The transverse-field Ising model on an 8-site fragment of the face-centred cubic lattice, at Γ = 1

With Pauli matrices on 8 sites, H = C − Γ Σ Xᵢ and C = Σ J ZᵢZⱼ over 14 bonds:
J = −1 on 1–2, 1–3, 1–4, 1–5, 2–5, 3–4, 3–6, 3–7, 4–5, 4–7, 5–7, 5–8, 6–7, 7–8
Bound the lowest energy E₀.

Bounds are rounded outwards (lower ones down, upper ones up), and the values g(b) are rounded down before they are summed. Errors come from the printed bounds.

C is least, −14, in 2 configurations, such as all up. So −14 − 8×1 = −22 ≤ E₀ ≤ −14. Give each site half of its bonds' energy, of size at most ½Σ|J|. Xᵢ anticommutes with that, so E₀ ≥ −3×√(1² + 1²) − 3×√(1² + 2²) − 2×√(1² + 2.5²) ≥ −16.337.

No off-diagonal element is positive, so E₀ ≥ min Hψ/ψ over configurations, for any ψ > 0 (Barta). Take ψ = r^(C/2) with r = 0.655. If flipping site i raises C by 2bᵢ, then Hψ/ψ = Σ g(bᵢ) with g(b) = −b/2 − 0.655ᵇ, which is at least −2.621 at b = 5, −2.185 at 4, −1.782 at 3, −1.43 at 2, −1.155 at 1, −1 at 0, −1.027 at −1, −1.331 at −2, −2.059 at −3, −3.433 at −4, −5.795 at −5. The worst configuration at each value of C:
C | configurations | down spins of the worst | Hψ/ψ
−14 | 2 | {} | 2g(5) + 3g(4) + 3g(2) ≥ −16.087
−10 | 6 | {2} | g(5) + 2g(4) + g(3) + 3g(2) + g(−2) ≥ −14.394
−6 | 16 | {1} | g(5) + g(3) + 4g(2) + g(0) + g(−4) ≥ −14.556
−4 | 24 | {5} | g(4) + g(3) + 3g(2) + 2g(0) + g(−5) ≥ −16.052
−2 | 48 | {2,3} | 2g(3) + 2g(2) + 2g(0) + g(−2) + g(−4) ≥ −13.188
0 | 48 | {5,6} | 3g(2) + g(1) + 2g(0) + g(−2) + g(−5) ≥ −14.571
2 | 46 | {1,2,3,5,7} | 2g(2) + g(1) + g(0) + g(−1) + 2g(−2) + g(−4) ≥ −12.137
4 | 56 | {3,5} | g(1) + 5g(0) + g(−4) + g(−5) ≥ −15.383
6 | 10 | {1,3,5,7} | 2g(0) + 2g(−1) + 3g(−2) + g(−4) ≥ −11.48
So Barta's bound is E₀ ≥ −16.087.

The eigenvector certifies −15.30842 ≤ E₀ ≤ −15.30841. It has mean X ≈ 0.32, and weight ≈ 0.78 on the 2 minima of C. Optimized Barta and Rayleigh bounds, with sizes counted after symmetry, and errors from that upper end relative to the 1.30841 that it gains below −14:
  log ψ ∝ C (1 parameter): −16.076 (59%) and −15.107 (15%)
  a weight per bond (8 parameters): −15.683 (29%) and −15.130 (14%)
  + ZᵢZⱼ at distance 2 (15 parameters): −15.443 (10%) and −15.252 (4.3%)
  + all ZᵢZⱼ (16 parameters): −15.425 (8.9%) and −15.254 (4.2%)
  + any function of each bᵢ (23 parameters, 0.1 s): −15.325 (1.3%) and −15.3056 (0.21%)
Minimizing ⟨H⟩ subject only to ⟨O†O⟩ ≥ 0 needs no enumeration. It gives −15.491 (14%; 53 moments) with O spanned by 1 and single Paulis, −15.491 (14%; 120 moments) with bond ZZ too and −15.3155 (0.54%; 693 moments, 0.4 s) with all bond strings.

The two simple lower bounds at other fields, each retuned:
Γ | anticommutation ≥ | r | Barta ≥ | E₀ ≤
0.25 | −14.17 | 0.49 | −14.24 | −14.08
3 | −28.12 | 0.835 | −27.09 | −25.69
10 | −81.36 | 0.9492 | −80.80 | −80.38